Ground-state bootstrap of coupled anharmonic modes

On the whole of ℝ³, with ħ = 1, H = ½(p_x² + p_y² + p_z²) + V and
  V = 0.1x⁴ − 2y² + y⁴ + z⁴ − 0.5x²y² − 0.25xz + 0.1yz.
Bound the ground energy E₀ on both sides.

Bounds, including derived ones, are rounded outwards (lower ones down, upper ones up). Widths, growth factors and percentages come from the printed numbers.

The ground state is invariant under (x, y, z) → (−x, −y, −z). The partial derivatives of V are
  V_x = 0.4x³ − xy² − 0.25z
  V_y = −x²y + 4y³ − 4y + 0.1z
  V_z = 4z³ − 0.25x + 0.1y
Stationarity, ⟨[H, O]⟩ = 0, gives
  O = xp_x: ⟨p_x²⟩ = 0.4⟨x⁴⟩ − ⟨x²y²⟩ − 0.25⟨xz⟩
  O = yp_y: ⟨p_y²⟩ = −⟨x²y²⟩ + 4⟨y⁴⟩ − 4⟨y²⟩ + 0.1⟨yz⟩
  O = zp_z: ⟨p_z²⟩ = 4⟨z⁴⟩ − 0.25⟨xz⟩ + 0.1⟨yz⟩
  O = xp_y − yp_x: −1.4⟨x³y⟩ + 5⟨xy³⟩ − 4⟨xy⟩ + 0.1⟨xz⟩ + 0.25⟨yz⟩ = 0
  O = xp_z − zp_x: −0.4⟨x³z⟩ + ⟨xy²z⟩ + 4⟨xz³⟩ − 0.25⟨x²⟩ + 0.1⟨xy⟩ + 0.25⟨z²⟩ = 0
So E₀ = ⟨ε⟩, with ε = 0.3x⁴ − 1.5x²y² + 3y⁴ + 3z⁴ − 0.5xz − 4y² + 0.2yz.

Every state has ⟨O†O⟩ ≥ 0, and the ground state also has ⟨O†[H, O]⟩ ≥ 0, as O cannot lower its energy. For O = ∂_x + W, with a polynomial W, these are ⟨P⟩ ≥ 0 and ⟨N⟩ ≥ 0, where
  P = xV_x + W² − W_x, N = ½V_xx − 2WV_x + 0.5|∇W|², and likewise in the other variables.

From below:
  O = ∂_x + 0.1x − 0.2z: P₁ = 0.4x⁴ − x²y² + 0.01x² − 0.29xz + 0.04z² − 0.1
  O = ∂_y + 0.2y + 0.1z: P₂ = −x²y² + 4y⁴ − 3.96y² + 0.14yz + 0.01z² − 0.2
  O = ∂_z − 0.2x + 0.1y + 1.4z: P₃ = 4z⁴ + 0.04x² − 0.04xy − 0.81xz + 0.01y² + 0.38yz + 1.96z² − 1.4
  ε − 0.5P₁ − 0.5P₂ − 0.5P₃ = 0.1x⁴ − 0.5x²y² + y⁴ + z⁴ − 0.025x² + 0.02xy + 0.05xz − 2.025y² − 0.06yz − 1.005z² + 0.85
This equals −2.7 + Σ vᵀGv, where the positive pivots of G's Gaussian elimination show that it is a sum of squares:
  v = (z², y², x², 1), G = [1, 0, 0, −0.5825; 0, 1, −0.25, −1.028; 0, −0.25, 0.1, −0.0195; −0.5825, −1.028, −0.0195, 3.55], pivots ≈ 1.0, 1.0, 0.038, 0.12
  v = (z, y, x), G = [0.16, −0.03, 0.025; −0.03, 0.031, 0.01; 0.025, 0.01, 0.014], pivots ≈ 0.16, 0.025, 0.0016
Hence E₀ ≥ −2.7.

From above:
  O = ∂_x + 1.9x: N₄ = −1.52x⁴ + 3.8x²y² + 0.6x² + 0.95xz − 0.5y² + 1.805
  O = ∂_y + 2.2y: N₅ = 4.4x²y² − 17.6y⁴ − 0.5x² + 23.6y² − 0.44yz + 0.42
  O = ∂_z + 2.6z: N₆ = −20.8z⁴ + 1.3xz − 0.52yz + 6z² + 3.38
  −ε − 0.202N₄ − 0.172N₅ − 0.221N₆ = 0.00704x⁴ − 0.0244x²y² + 0.0272y⁴ + 1.5968z⁴ − 0.0352x² + 0.0208xz + 0.0418y² − 0.0094yz − 1.326z² − 1.18383
This equals −1.6 + vᵀGv:
  v = (z², yz, y², xz, x², 1), G = [1.5968, 0, −0.004, 0, −0.003, −0.663; 0, 0.008, 0, 0, 0, −0.0047; −0.004, 0, 0.0272, 0, −0.0122, 0.0209; 0, 0, 0, 0.006, 0, 0.0104; −0.003, 0, −0.0122, 0, 0.00704, −0.0176; −0.663, −0.0047, 0.0209, 0.0104, −0.0176, 0.41617], pivots ≈ 1.6, 0.0080, 0.027, 0.0060, 0.0016, 0.039
Hence E₀ ≤ 1.6.

Give weight 1 to x, y and z and weight 2 to each momentum. Both conditions, for all O up to a total weight, and stationarity, for products of two such O, form a semidefinite program in the moments. Its least and greatest ⟨H⟩ bound E₀, and its duals are checked exactly. The width between the bounds is relative to the zero-point energy, E₀ − min V ≈ 3.47.

constraints | free moments | lower | upper | width | seconds
⟨V⟩ with position moments only | 21 | −3.0299 | none | — | 0.01
weight 2, without ⟨O†[H, O]⟩ ≥ 0 | 18 | −2.27 | none | — | 0.03
weight 2 (13 operators) | 18 | −2.27 | 1.45 | 1.1 | 0.04
weight 3 (32 operators) | 52 | 0.27 | 1.05 | 0.22 | 0.2
weight 4 (71 operators) | 109 | 0.420 | 0.75 | 0.095 | 3
weight 5 (140 operators) | 225 | 0.4420 | 0.60 | 0.046 | 43

Trial states give E₀ ≤ 0.59 (Hartree product) and E₀ ≤ 0.4443 (34 oscillator states a variable).

With constraints left out at weight 4, each bound's distance from the opposite end of the best interval, [0.4420, 0.4443], grows by the factor in brackets:

restriction | lower | upper
no product of two momenta | 0.371 (×3.0) | 0.76 (×1.0)
no O above weight 2 mixes three variables | 0.420 (×1.0) | 0.75 (×1.0)
⟨O†O⟩ only without momenta | −1.72 (×89) | 0.825 (×1.2)
⟨O†O⟩ only to weight 3 | 0.28 (×6.8) | 0.81 (×1.2)
no O of weight 4 acts on y | 0.29 (×6.3) | 1.02 (×1.9)

The same constraints bound other means. The further columns are uncertified.

mean of | certified at weight 4 | a loose optimum at weight 2, without ⟨O†[H, O]⟩ ≥ 0 | Hartree product state
x² | [1.2, 4.0] | 7.02 | 1.14
y² | [0.73, 1.74] | 2.77 | 0.78
z² | [0.290, 0.315] | 0.49 | 0.29
xy | [−2.3, 2.1] | −1.52 | 0 within 10⁻⁴
yz | [−0.23, 0.13] | −0.32 | 0 within 10⁻⁴
xz | [0.08, 0.37] | 0.93 | 0 within 10⁻⁴
x⁴ | [4, 23] | 49.25 | 2.94
p_x² | [0.24, 0.68] | 0.051 | 0.28

The covariance of x and y is in [−2.3, 2.1], which leaves its sign open. The variance of z is at least 0.29, so the dipole sum rule makes its polarizability at least 4 × 0.29² ≥ 0.336. A Gaussian with variances 0.76, 0.49 and 0.28 gives E₀ ≤ 0.829, above the best upper bound by 11% of the zero-point energy.